How small can Xe²⁵⁺ be?

Xe²⁵⁺ (copper-like xenon) has 29 electrons and a fixed nucleus, with H = Σᵢ(−½∇ᵢ² − 54/rᵢ) + W (continuum, nonrelativistic, atomic units), where W sums 1/rᵢⱼ over 406 pairs. What do bounds on energies prove about ⟨Σrᵢ⟩, ⟨Σrᵢ²⟩ and ⟨Σ1/rᵢ²⟩ in an exact ground state, of energy E?

Bounds are rounded outwards (lower ones down, upper ones up), as are the two percentages that pin ⟨Σ1/rᵢ²⟩. The gap and percentages come from the printed numbers.

The Hartree–Fock determinant [Ar] 3d¹⁰ 4s ²S gives E ≤ −6937. So for an observable A and any number t, a lower bound L on H + tA gives, in the ground state, t⟨A⟩ ≥ L − E ≥ L + 6937. Smearing the 29 electrons to Gaussians of width s lowers their repulsion, and their difference from a screening charge (charges q shaped like exp(−r²/a²)) has a positive Coulomb energy. Dropping that square gives Onsager's inequality W ≥ Σᵢu(rᵢ) − D, with u(r) = maxₛ[Σq erf(r/√(a² + s²))/r − 1/(√(2π)s)] and D = ΣΣqq′/√(π(a² + a′²)). That leaves independent electrons, whose lowest levels we add up. At t = 0, (q, a) = (1.6, 0.027), (6, 0.079), (15.9, 0.22), (5.4, 0.4) gives D ≤ 1753.13 (the unrounded sum of self-energies near 37.8, 182, 458, 29.1 and cross terms near 130, 130, 24.3, 461, 89.7, 212). At a few radii, with one term for each Gaussian and the smeared electron's self-energy last, adding the terms as rounded:

r | best s | u(r) | screened charge 54 − ru
0.02 | 0.021 | 47 + 81 + 81 + 15 − 19 = 205 | 49.9
0.05 | 0.030 | 29.4 + 71.7 + 79.5 + 15.1 − 13.3 = 182.4 | 44.9
0.1 | 0.045 | 15.9 + 52.8 + 74.9 + 14.8 − 8.9 = 149.5 | 39.1
0.2 | 0.075 | 8.0 + 29.7 + 61.7 + 13.8 − 5.3 = 107.9 | 32.4
0.5 | 0.19 | 3.20 + 11.99 + 31.32 + 9.61 − 2.10 = 54.02 | 27.0
1 | 0.44 | 1.60 + 5.99 + 15.84 + 5.31 − 0.91 = 27.83 | 26.2

Lower bounds on the filled levels of −½∇² − 54/r + u are 1s² −1258.81, 2s² −219.68, 2p⁶ −209.88, 3s² −68.21, 3p⁶ −63.91, 3d¹⁰ −55.77, 4s −31.68, so E ≥ −5325.52 − 1753.13 ≥ −7079. That gap, 142 or 2.0% of the upper bound's size, gets divided by t, so t can't be small, while a large t distorts the atom.

The virial theorem puts the kinetic energy at T ≤ 7079. Hardy's inequality gives ⟨Σ1/rᵢ²⟩ ≤ 8T ≤ 56632. Filling oscillator shells, 2 × 1.5 + 6 × 2.5 + 12 × 3.5 + 9 × 4.5 = 100.5, gives ⟨Σrᵢ²⟩ ≥ 100.5²/2T ≥ 0.71. Filling hydrogenic ones gives ⟨Σ1/rᵢ⟩ ≤ 2√((2/2 + 8/8 + 18/18 + 1/32)T) ≤ 293, so ⟨Σrᵢ⟩ ≥ 29²/293 ≥ 2.87. Adding tA to the one-electron potential, and refitting the screening, gives, around the best t:

A | t | L | ⟨A⟩
Σ1/rᵢ² | −0.015 | −7318 | ≤ 25400
Σ1/rᵢ² | −0.03 | −7594 | ≤ 21900
Σ1/rᵢ² | −0.07 | −8646 | ≤ 24415
Σ1/rᵢ² | 0.03 | −6683 | ≥ 8466
Σ1/rᵢ² | 0.07 | −6270 | ≥ 9528
Σ1/rᵢ² | 0.15 | −5668 | ≥ 8460
Σrᵢ | 150 | −6180 | ≥ 5.04
Σrᵢ | 300 | −5386 | ≥ 5.17
Σrᵢ | 700 | −3495 | ≥ 4.91
Σrᵢ² | 200 | −6730 | ≥ 1.03
Σrᵢ² | 500 | −6330 | ≥ 1.21
Σrᵢ² | 1000 | −5778 | ≥ 1.15

With the term 500r², (q, a) = (1.7, 0.027), (5, 0.074), (15.9, 0.18), (6.5, 0.26) gives D ≤ 2105.03 and, per electron, the lower bounds 1s² −1234.92, 2s² −194.77, 2p⁶ −185.79, 3s² −18.47, 3p⁶ −17.06, 3d¹⁰ −16.23, 4f 51.12, so H + tA ≥ −4224.60 − 2105.03 ≥ −6330. Hence ⟨Σrᵢ²⟩ ≥ (−6330 + 6937)/500 ≥ 1.21. Compared with t = 0, this filling has 1 more in 4f, with 1 fewer in 4s.

With the term 300r, (q, a) = (1.5, 0.026), (5.2, 0.071), (17.6, 0.18), (4.6, 0.27) gives D ≤ 2125.07 and, per electron, the lower bounds 1s² −1224.89, 2s² −166.54, 2p⁶ −160.60, 3s² 21.27, 3d¹⁰ 21.89, 3p⁶ 21.98, 4f 92.33, so H + tA ≥ −3260.81 − 2125.07 ≥ −5386. Hence ⟨Σrᵢ⟩ ≥ (−5386 + 6937)/300 ≥ 5.17.

The term −0.03/r² lowers the effective l of s states to √(¼ − 0.06) − ½ = −0.064. Then (q, a) = (1.7, 0.025), (6, 0.078), (16.2, 0.22), (5, 0.41) gives D ≤ 1782.11 and, per electron, the lower bounds 1s² −1457.88, 2s² −239.41, 2p⁶ −214.70, 3s² −72.34, 3p⁶ −64.92, 3d¹⁰ −56.19, 4s −32.97, so H + tA ≥ −5811.85 − 1782.11 ≥ −7594. Hence ⟨Σ1/rᵢ²⟩ ≤ (−7594 + 6937)/(−0.03) ≤ 21900.

For comparison, per electron in the determinant's (not canonical) orbitals:

subshell | ⟨1/r²⟩ | ⟨r⟩ | ⟨r²⟩
1s | 5738 | 0.0281 | 0.00106
2s | 617 | 0.121 | 0.0171
2p | 205 | 0.103 | 0.0128
3s | 129 | 0.314 | 0.112
3p | 42.6 | 0.304 | 0.107
3d | 23.9 | 0.273 | 0.0875
4s | 37.5 | 0.649 | 0.472
sum over all 29 | 14730 | 6.75 | 2.33

So ⟨Σ1/rᵢ²⟩, of which 1s supplies 78%, is pinned between 64% and 149% of the determinant's value. The bound on ⟨Σrᵢ⟩ reaches 77% (from T alone, 43%), and that on ⟨Σrᵢ²⟩, of which 3d supplies 38%, reaches 52% (from T alone, 30%). Neither gets an upper bound, since for t < 0 the energy is unbounded below.